Barta's bound for the XY model on a triangulated polyhedron with 16 vertices

For 16 spins 1/2, H = Σ (−SᵢˣSⱼˣ − SᵢʸSⱼʸ) over 42 bonds: the path 1–2–…–16, 1–3, 1–7, 1–8, 2–6, 2–7, 3–5, 3–6, 3–8, 4–8, 4–12, 4–13, 5–11, 5–12, 6–10, 6–11, 7–9, 7–10, 8–13, 9–13, 9–15, 10–15, 11–15, 11–16, 12–14, 12–16, 13–15, 14–16. Bound the lowest energy E with total Sᶻ = 0, and the step from E to the lowest energy with Sᶻ = 1.

Bounds are rounded outwards (lower ones down, upper ones up) unless marked “about”, and the stars' minima are rounded down. Errors and the step's range come from the printed bounds.

Every exchange element is −1/2, though the graph has odd loops, so E ≥ min Hψ/ψ for any ψ > 0 on the 12,870 configurations with 8 spins down. If a counts antiparallel bonds, ψ = 1 has Hψ/ψ = −0.5a. As a is at most 28 and averages 42×2×8×8/(16×15) = 112/5, −14 ≤ E ≤ −11.200.

Take ψ = tᵃ with t = 1.08. Exchanging an antiparallel bond's spins adds −½t^(the change in a) to the diagonal energy. The worst configuration at each a:
a | configurations | down spins of the worst | Hψ/ψ
28 | 166 | {2,3,8…12,14} | −½(12t⁻¹ + 16t⁻²) ≥ −12.415
27 | 432 | {3,6,7,8,9,11,12,14} | −½(2t + 7 + 6t⁻¹ + 8t⁻² + 4t⁻³) ≥ −12.375
26 | 952 | {2,5,7,8,9,11,12,14} | −½(4t + 10 + 4t⁻¹ + 8t⁻²) ≥ −12.442
25 | 1440 | {1,2,4,9…13} | −½(3t² + 3t + 8 + 7t⁻¹ + 4t⁻²) ≥ −12.326
24 | 1910 | {1,2,5,9,11,12,13,15} | −½(2t² + 8t + 14) ≥ −12.487
23 | 1840 | {1,5,6,7,9,10,12,14} | −½(t⁴ + t³ + 3t² + 6t + 9 + t⁻¹ + 2t⁻²) ≥ −12.121
22 | 1672 | {2,5,6,7,9,12,13,14} | −½(12t² + 8t + 2) ≥ −12.319
21 | 1520 | {2,5,6,7,9,10,12,14} | −½(t⁶ + 2t⁴ + 2t³ + 4t² + 5t + 5 + t⁻¹ + t⁻²) ≥ −11.839
20 | 1054 | {1,5,6,7,10,11,12,14} | −½(6t⁴ + 4t³ + 4t² + 4 + 2t⁻²) ≥ −11.792
19 | 752 | {1,4,5,6,7,10,11,12} | −½(t⁶ + t⁵ + 4t⁴ + 3t³ + 4t² + t + 2 + t⁻¹ + 2t⁻²) ≥ −11.332
18 | 484 | {2,5,6,7,10,11,12,14} | −½(2t⁶ + 4t⁴ + 4t³ + 5t² + 2 + t⁻²) ≥ −11.172
17 | 224 | {2,5,6,7,9,10,11,12} | −½(2t⁶ + t⁵ + 4t⁴ + 3t³ + 4t² + 2t + 1) ≥ −10.845
16 | 240 | {2…6,12,13,14} | −½(4t⁵ + 8t⁴ + 4t²) ≥ −10.714
15 | 112 | {2…6,10,11,12} | −½(3t⁶ + 2t⁵ + 5t⁴ + t³ + 3t² + t) ≥ −10.171
14 | 40 | {1,3,4,5,8,12,13,14} | −½(4t⁶ + 4t⁵ + 4t⁴ + 2t²) ≥ −10.000
13 | 16 | {1…5,7,8,9} | −½(t⁶ + 4t⁵ + t⁴ + 2t³ + 3t² + t + t⁻¹) ≥ −8.425
12 | 12 | {1,2,3,5,6,7,10,11} | −½(4t⁵ + 8t⁴) ≥ −8.381
10 | 4 | {1…8} | −½(2t⁶ + 8t⁵) ≥ −7.465
So E ≥ −12.487. Raising t worsens the row a = 24, and lowering it a = 26. Numerically, those values of a hold 19% and 14% of the true state's weight.

For comparison, a star of d bonds with Sᶻ = m has its lowest level at −Δ/4 − ½√((d+1)²/4 + (Δ² − 1)m²) if |m| ≤ (d − 1)/2, where Δ = 0 is the zz coupling. Its polarized states, at Δd/4, lie higher. H is half the sum of the stars of 4, 5 and 6 bonds around every site, with the minima −½√(2.5² − 1×0.5²), −6/4 and −½√(3.5² − 1×0.5²), so E ≥ ½(−4×1.225 − 4×1.5 − 8×1.733) = −12.382.

The eigenvector certifies −11.65551 ≤ E ≤ −11.65550. Barta's and Rayleigh's bounds, each optimized, with parameters counted after symmetry and errors relative to that upper end:
  tᵃ (1 parameter): −12.468 (7.0%) and −11.606 (0.42%)
  a factor per bond (8 parameters, 0.1 s): −12.296 (5.5%) and −11.618 (0.32%)
  + pairs at distance 2 (19 parameters, 0.3 s): −11.796 (1.2%) and −11.65483 (0.0057%)
  + all pairs (22 parameters, 0.3 s): −11.765 (0.94%) and −11.65503 (0.0040%)
Rayleigh's best t is about 1.120, and at its unrounded value Barta's bound is about −13.0.

With 7 spins down, such functions give [−11.59, −11.47192]. So by them alone the step lies between −11.59 + 11.65503 = 0.06503 and −11.47192 + 11.765 = 0.29308. That sector's eigenvector certifies [−11.47240, −11.47239], and the two eigenvectors narrow the difference to [0.1831, 0.18312].